Error bounds on the quadrupole moment Θ_xx of anthranilic acid

Anthranilic acid, C₇H₇NO₂, has the SMILES Nc1ccccc1C(=O)O, whose order numbers its heavy atoms. It is held planar, with these (y, z) in Å: N1 (−2.17, −0.46), C2 (−0.97, 0.18), C3 (−0.93, 1.60), C4 (0.28, 2.28), C5 (1.50, 1.59), C6 (1.48, 0.20), C7 (0.27, −0.52), C8 (0.28, −1.99), O9 (−0.70, −2.72), O10 (1.53, −2.53), H on N1 (−2.18, −1.47), H on N1 (−3.03, 0.06), H on O10 (1.39, −3.49). The other hydrogens lie on the outer bisectors, with C–H = 1.09 Å. Ĥ is the Coulomb Hamiltonian of 8 of its 12 valence π electrons (64 electrons in all are frozen) in 8 orbitals: π₃² π₄² π₅² π₆² of Hartree–Fock (RHF) in 6-31G, and the 4 virtual π combinations closest to the STO-3G space. Its rounded integrals define a finite-basis problem, not the continuum one. Energies are in mEh, with totals counted from E(RHF) = −473.165 Eh. The Fock levels are π₃ −484 (49% on O9), π₄ −450 (40% on N1), π₅ −355 (30% on C7), π₆ −294 (28% on C5), π₇ 155 (25% on C8), π₈ 240 (30% on C2), π₉ 295 (32% on C8) and π₁₀ 461. Percentages are uncertified weights of orbitals on atoms and, below, of vectors in excitations i → a of the RHF determinant (only the largest are listed).

ψ is the lowest of 1764 ¹A′ states (in Cs), and A is the quadrupole moment Θ_xx, ½Σq(3x² − r²) over all charges q, about the centre of nuclear charge (in ea₀²). Operators are projected on these states. Atomic orbitals are the valence STO-3G functions, projected on all valence π orbitals, inactive ones included, and Löwdin-orthogonalized. Enclose ⟨A⟩ in ψ from the means E, a and standard deviations σ, Δ of Ĥ, A in trial states φ: the normalized Møller–Plesset wavefunctions through a given order. A sharp floor under the second level may be used. Bounds are rounded outwards. Widths are taken from the printed bounds; other table entries, intermediate steps and diagnostics use unrounded values.

As an exception, ratios quoted in the text come from the printed numbers. Bounds on sin θ and the margin after ± are rounded up, and the worst-case cos θ down.

The one-electron matrix of A has the rounded eigenvalues 0.02, 2.74, 4.45, 6.58, 7.21, 9.02, 10.69, 11.15, and the nuclei and frozen electrons add −63.66. Filling the unrounded ones from either end with 4 pairs gives A₋ = −36.1 ≤ A ≤ A₊ = 12.5. Shell by shell, RHF gives −63.656 (nuclei and frozen electrons) + 2×10.373 (π₃) + 2×6.821 (π₄) + 2×4.794 (π₅) + 2×5.869 (π₆) ≈ −7.94. The determinant's Δ² = 2×2.57² (π₅ → π₉) + 2×2.06² (π₆ → π₈) + 2×1.94² (π₄ → π₈) + 2×1.31² (π₃ → π₇) + 2×1.11² (π₅ → π₇) + 2×1.07² (π₆ → π₁₀) + … ≈ 6.52², and its σ² = 221² is 7.8% π₅ π₆ → π₇ π₈, 7.7% π₃² → π₇ π₉ and 7.7% π₆² → π₈². The second ¹A′ level (67% π₆ → π₇), rounded down, is β = 166. A verified Cholesky factorization of Ĥ − β plus a rank-one term proves that only ψ lies below it (this step needs the whole matrix, and is not timed below).

Write ψ = φ cos θ + χ sin θ, with χ ⊥ φ. Any admixture of levels above β adds to the spread of φ's energy, so (Temple, Eckart) tan θ ≤ σ/(β − E), which for order 1 is 86.54/(166 + 49.0): at worst, sin θ = 0.374 and cos θ = 0.9274. If B ⪰ 0 has mean b in φ, Cauchy–Schwarz gives ⟨B⟩ ≥ ⟨ψ|B|φ⟩²/b ≥ (b cos θ − Δ sin θ)²/b for a positive bracket (Weinhold). Here a = −7.96 and Δ = 5.879. For B = A + 36.1 the bracket is 28.14×0.9274 − 5.879×0.374 = 23.90, so ⟨A⟩ ≥ −36.1 + 23.90²/28.14 ≈ −16. For B = 12.5 − A the bracket is 20.46×0.9274 − 5.879×0.374 = 16.78, so ⟨A⟩ ≤ 12.5 − 16.78²/20.46 ≈ −1.2. Without Δ, the bound a ± (A₊ − A₋) sin θ = −7.96 ± 18.2 is 2.5 times as wide.

The same steps for each trial state, with the milliseconds taken to find it, give:
φ | dimension | ms | E | σ | a | Δ | sin θ ≤ | lower | upper
RHF | 1 | <0.1 | 0.0 | 221 | −7.94 | 6.52 | 0.800 | −31.3 | 10.1
order 1 | 153 | 3 | −49.0 | 86.5 | −7.96 | 5.88 | 0.374 | −15.8 | −1.2
order 2 | 1195 | 4 | −56.8 | 44.0 | −8.02 | 5.73 | 0.194 | −11.3 | −5.1
order 3 | 1747 | 6 | −58.8 | 23.8 | −8.04 | 5.67 | 0.106 | −9.6 | −6.6
order 4 | 1764 | 7 | −59.4 | 13.0 | −8.04 | 5.64 | 0.0575 | −8.8 | −7.3
order 6 | 1764 | 10 | −59.6 | 3.67 | −8.04 | 5.62 | 0.0163 | −8.24 | −7.85
order 8 | 1764 | 13 | −59.6 | 0.947 | −8.040 | 5.61 | 0.00420 | −8.088 | −7.992

The RHF value, −7.9425, is first excluded by order 8, and that proves that correlation in this space lowers ⟨A⟩ by 0.049 to 0.146 ea₀². ⟨A⟩ is negative, as order 1 is the first to prove. The width at order 8 is 99% of 0.0968, the distance from RHF's −7.9425 to the uncertified true −8.0393.

Diagonalization (uncertified) gives E₀ = −59.58 and ⟨A⟩ = −8.0393, and locates the slack. For some of the trial states, the table compares the bound on sin θ that an exact E₀ would allow with the true value, and then shows what the error χ is made of and how much it changes ⟨A⟩:
φ | E − E₀ | Eckart's √((E − E₀)/(β − E₀)) | true sin θ | χ | unsigned cosine of χ and (A − a)φ | linear term, sin 2θ ⟨χ, Aφ⟩ | ⟨A⟩ − a
order 1 | 11 | 0.22 | 0.13 | 72% doubles | 0.056 | −0.088 | −0.081
order 2 | 2.8 | 0.12 | 0.071 | 63% doubles | 0.030 | −0.025 | −0.023
order 3 | 0.81 | 0.060 | 0.038 | 58% doubles | 0.0019 | −0.00082 | −0.00064
order 4 | 0.23 | 0.032 | 0.020 | 55% doubles | 0.021 | 0.0047 | 0.0046
order 6 | 0.016 | 0.0085 | 0.0052 | 49% doubles | 0.045 | 0.0026 | 0.0026

At order 2, the bound on sin θ is 2.7 times the truth: it allows for an error only 226 above E₀, while the root-mean-square excitation is 617. For order 2, (A − a)φ is 92% singles and χ mainly doubles, and taking the two as parallel overstates the linear term 33-fold.

With order 8's sin θ ≤ 0.00420, other observables are bounded too:
observable | range | RHF | a | Δ | lower | upper
electron repulsion, Σ1/r_ij over pairs of the 8 active electrons (in Eh) | [5.63, 8.48] | 5.9773 | 5.8729 | 0.203 | 5.8712 | 5.8747
C2–C7 π bond order, ½(u†v + v†u) summed over spin, for their atomic p_x orbitals u and v | [−0.59, 0.98] | 0.5651 | 0.5647 | 0.376 | 0.5615 | 0.5679